Flux 0 or π in the extended Hubbard model on the zigzag ladder

Spin-½ electrons move on an infinite one-dimensional lattice. The bonds are of two types:
  α (first neighbours): j–(j+1), with t = 1, V = 0.5
  β (second neighbours): j–(j+2), with t = 0.5, V = 0.25
Each site has four bonds.

  H = Σ_bonds [−t T_ij + V n_i n_j] + Σ_sites U d_i,

with T_ij = Σ_σ (c†_iσ c_jσ + h.c.), n_i = n_i↑ + n_i↓ and d_i = n_i↑ n_i↓. Here U = 1. In a second model t has the opposite sign on j–(j+1) and j–(j+2), in every cell. Which has the lower ground-state energy per site e, at n = 1/3, 1/2, 1, 4/3 and 3/2 electrons per site?

Bounds are rounded outwards (lower ones down, upper ones up). Gaps come from the printed numbers.

Only the product of signs around a ring matters. The mean diagonal element of the k-th power of the matrix −t_ij sums closed walks of k steps. For k = 2 to 5 it is 2.5, −3, 12.375 and −27.5 in the first model, and 2.5, 3, 12.375 and 27.5 in the second, so rings of three sites tell them apart.

Lower bounds come from Anderson's argument. In a symmetry-averaged state equivalent terms have equal means, so one cell of H − μ Σ n_i has the same mean as any cluster operator h with the same total coefficient for each type of term. That mean is at least the lowest level of h over all particle numbers. In the second model the symmetries may change signs of c, so within a type a hopping on a reversed bond counts with a minus sign. The coefficients are optimized on the sites 0 1 2 3, and then on 0 1 2 3 4 5 6 7, there with T_ij and S_i·S_j allowed on further pairs (S_i the spin at i), in 7 s a point. Upper bounds are from matrix-product states of bond dimension up to 56. The gap between the two is given relative to the energy that the upper bound gains over uncorrelated sites, filled at random so as to minimize just the on-site terms.

For the first model at n = 1, with sites numbered from 1 as listed, the coefficients on four sites, at μ = 3.25, round to
  h = −0.49(T_12 + T_34)/2 − 0.51 T_23 − 0.5(T_13 + T_24)/2 + 0.11(d_1 + d_4)/2 + 0.89(d_2 + d_3)/2 + 0.32(n_1 n_2 + n_3 n_4)/2 + 0.18 n_2 n_3 + 0.25(n_1 n_3 + n_2 n_4)/2 − 0.78(n_1 + n_4)/2 − 2.47(n_2 + n_3)/2.
With 0, 1, 2, … electrons the lowest levels are about 0.00, −1.91, −3.54, −3.796, −3.796, −3.774, −3.51, −3.15, −2.50. The proved minimum gives e ≥ −3.7962 + 3.25 ≥ −0.547. A separate certificate, not shown, has less rounded coefficients, and its own minimum over all particle numbers gives −0.546.

For the second, the coefficients on four sites, at μ = 0.75, round to
  h = 0.49(T_12 + T_34)/2 + 0.51 T_23 + 0.5(T_13 + T_24)/2 + 0.11(d_1 + d_4)/2 + 0.89(d_2 + d_3)/2 + 0.32(n_1 n_2 + n_3 n_4)/2 + 0.18 n_2 n_3 + 0.25(n_1 n_3 + n_2 n_4)/2 − 0.47(n_1 + n_4)/2 − 0.28(n_2 + n_3)/2.
The levels are about 0.00, −0.65, −1.01, −1.274, −1.296, −1.296, −1.04, 0.59, 2.50. The proved minimum gives e ≥ −1.2962 + 0.75 ≥ −0.547. A separate certificate with less rounded coefficients gives −0.546.

The table's other lower bounds, including all those on 8 sites, come from separate certificates that are not shown. Unless stated otherwise, what follows uses the better lower bound in each row.
n | model | lower bound, 4 sites | lower bound, 8 sites | upper bound | uncorrelated sites | gap
1/3 | first | −0.950 | −0.875 | −0.839 | 0.083 | 3.9%
1/3 | second | −0.456 | −0.428 | −0.409 | 0.083 | 3.9%
1/2 | first | −1.346 | −1.101 | −1.035 | 0.188 | 5.4%
1/2 | second | −0.607 | −0.546 | −0.517 | 0.188 | 4.1%
1 | first | −0.546 | −0.422 | −0.383 | 0.750 | 3.4%
1 | second | −0.546 | −0.422 | −0.383 | 0.750 | 3.4%
4/3 | first | 0.667 | 0.755 | 0.787 | 1.667 | 3.6%
4/3 | second | 0.110 | 0.257 | 0.310 | 1.667 | 3.9%
3/2 | first | 1.393 | 1.454 | 1.483 | 2.188 | 4.1%
3/2 | second | 0.654 | 0.899 | 0.965 | 2.188 | 5.4%

The second energy minus the first lies, at
  n = 1/3: between −0.428 + 0.839 = 0.411 and −0.409 + 0.875 = 0.466, so the first model is lower.
  n = 1/2: between −0.546 + 1.035 = 0.489 and −0.517 + 1.101 = 0.584, so the first model is lower.
  n = 1: between −0.422 + 0.383 = −0.039 and −0.383 + 0.422 = 0.039, so these bounds do not decide. The energies are in fact equal: up to signs of c the second model reverses every t, and so does particle–hole conjugation.
  n = 4/3: between 0.257 − 0.787 = −0.53 and 0.310 − 0.755 = −0.445, so the second model is lower.
  n = 3/2: between 0.899 − 1.483 = −0.584 and 0.965 − 1.454 = −0.489, so the second model is lower.
The 4-site bounds already decide n = 1/3, 1/2, 4/3 and 3/2. By continuity the two energies cross between n = 1/2 and 4/3.